Enclosing the natural occupation numbers of HSAl

HSAl lies in the yz plane, with z pointing from S to Al and H on the +y side. It has S–H = 1.36 Å, S–Al = 2.27 Å and ∠HSAl = 90°. Ĥ is the Coulomb Hamiltonian of 8 electrons (22 more are frozen) in 8 orbitals: 10a′² 11a′² 3a″² 12a′² of Hartree–Fock (RHF) in cc-pVDZ, and the span of their 4 most occupied MP2 natural virtuals. Its rounded integrals define a finite-basis problem, not the continuum one. Energies are in mEh, with totals counted from E(RHF) = −640.059 Eh. The Fock levels are 10a′ −533 (56% on S), 11a′ −469 (63% on S), 3a″ −370 (94% on S), 12a′ −306 (72% on Al), 13a′ 132 (98% on Al), 4a″ 182, 14a′ 330 (44% on S) and 15a′ 480. Percentages are uncertified weights of orbitals on atoms and, below, of vectors in excitations i → a of the RHF determinant (only the largest are listed).

ψ is the lowest of 924 ¹A′ states (in Cs), and n₁ ≥ … ≥ n₈ are the eigenvalues of its spin-summed one-electron density matrix. Given sharp floors L under its energy and β under the next level, bound them from the energies E and occupations of trial states φ: configuration interaction with at most a given number of unpaired electrons, the seniority. Bounds are rounded outwards. Widths are taken from the printed bounds; other table entries, intermediate steps and diagnostics use unrounded values.

As an exception, sums of occupations come from their rounded bounds. The margin (±) from Weyl's inequality is rounded up.

The second ¹A′ level (91% 12a′ → 13a′), rounded down, is β = 180. A verified Cholesky factorization of Ĥ − β plus a rank-one term proves that only ψ lies below it (this step needs the whole matrix, and is not timed below). A converged Temple bound gives L ≈ −53.4274. By Eckart, the angle between φ and ψ has sin²θ ≤ (E − L)/(β − L). Half of any orbital's occupation is a probability, sin²α, and no measurement separates two states by more than their angle, so α moves by at most θ. By min–max this holds for each n_k.

Seniority 4 lies 0.22859 above L, so θ ≤ arcsin √(0.22859/233.427) ≈ 0.03130. Its n₅ = 0.0399 has α = 0.1417, so ψ's lies between 2 sin²(0.1417 − θ) and 2 sin²(0.1417 + θ), in [0.024, 0.060]. Its n₄ = 1.9535 has α = 1.4177, so ψ's lies between 2 sin²(1.4177 − θ) and 2 sin²(1.4177 + θ), in [1.932, 1.971]. Weyl's inequality with the trace distance gives only n₅ = 0.0399 ± 0.0626, which does not even prove it positive. The last column divides by the uncertified true n₅ = 0.0403.
φ | dimension | ms to find φ | E − L | θ ≤ | true θ (uncertified) | n₄ of φ | of ψ | n₅ of φ | of ψ | width/n₅
RHF | 1 | <0.1 | 53.4 | 0.499 | 0.24 | 2 | [1.542, 2] | 0 | [0, 0.458] | 11
seniority 0 | 70 | 0.5 | 27.6 | 0.352 | 0.17 | 1.9715 | [1.588, 2] | 0.0231 | [0, 0.393] | 9.8
seniority 2 | 390 | 8 | 16.0 | 0.265 | 0.13 | 1.9530 | [1.669, 2] | 0.0370 | [0, 0.306] | 7.6
seniority 4 | 750 | 56 | 0.229 | 0.0313 | 0.012 | 1.9535 | [1.932, 1.971] | 0.0399 | [0.024, 0.060] | 0.89
seniority 6 | 910 | 99 | 0.00696 | 0.00547 | 0.0020 | 1.9533 | [1.9499, 1.9566] | 0.0402 | [0.0372, 0.0434] | 0.15

With seniority 6's θ ≤ 0.00547:
occupation | φ's natural orbital | in φ | α | in ψ
n₁ | 100% 3a″ | 1.9796 | 1.4696 | [1.9773, 1.9818]
n₂ | 79% 10a′ | 1.9790 | 1.4680 | [1.9766, 1.9812]
n₃ | 68% 11a′ | 1.9740 | 1.4565 | [1.9714, 1.9765]
n₄ | 78% 12a′ | 1.9533 | 1.4174 | [1.9499, 1.9566]
n₅ | 99% 13a′ | 0.0402 | 0.1423 | [0.0372, 0.0434]
n₆ | 98% 14a′ | 0.0299 | 0.1227 | [0.0273, 0.0327]
n₇ | 100% 4a″ | 0.0256 | 0.1133 | [0.0231, 0.0281]
n₈ | 99% 15a′ | 0.0184 | 0.0961 | [0.0163, 0.0206]

The weak occupations, from n₅ on, add up to [0.103, 0.125], while 8 less the others gives [0.103, 0.125]. Between 0.02 and 1.98, a common rule for choosing active orbitals, lie n₃ to n₇, and n₁, n₂ and n₈ remain undecided. Lowering L by 0.1 would widen n₅ to [0.029, 0.054], by 1 to [0.011, 0.086] and by 10 to [0, 0.231].

Varying S–Al, with new orbitals, seniority 6 gives:
S–Al | E − L | β − L | θ ≤ | n₄ of φ | of ψ | n₅ of φ | of ψ
2.00 Å | 0.00960 | 234 | 0.00640 | 1.9570 (12a′) | [1.9532, 1.9607] | 0.0389 (13a′) | [0.0354, 0.0426]
2.27 Å | 0.00696 | 233 | 0.00547 | 1.9533 (12a′) | [1.9499, 1.9566] | 0.0402 (13a′) | [0.0372, 0.0434]
2.70 Å | 0.00547 | 207 | 0.00515 | 1.9442 (12a′) | [1.9407, 1.9476] | 0.0439 (13a′) | [0.0409, 0.0471]
3.10 Å | 0.00214 | 166 | 0.00360 | 1.9361 (12a′) | [1.9335, 1.9386] | 0.0495 (14a′) | [0.0472, 0.0518]
3.60 Å | 0.000465 | 122 | 0.00196 | 1.9234 (12a′) | [1.9219, 1.9250] | 0.0725 (14a′) | [0.0710, 0.0740]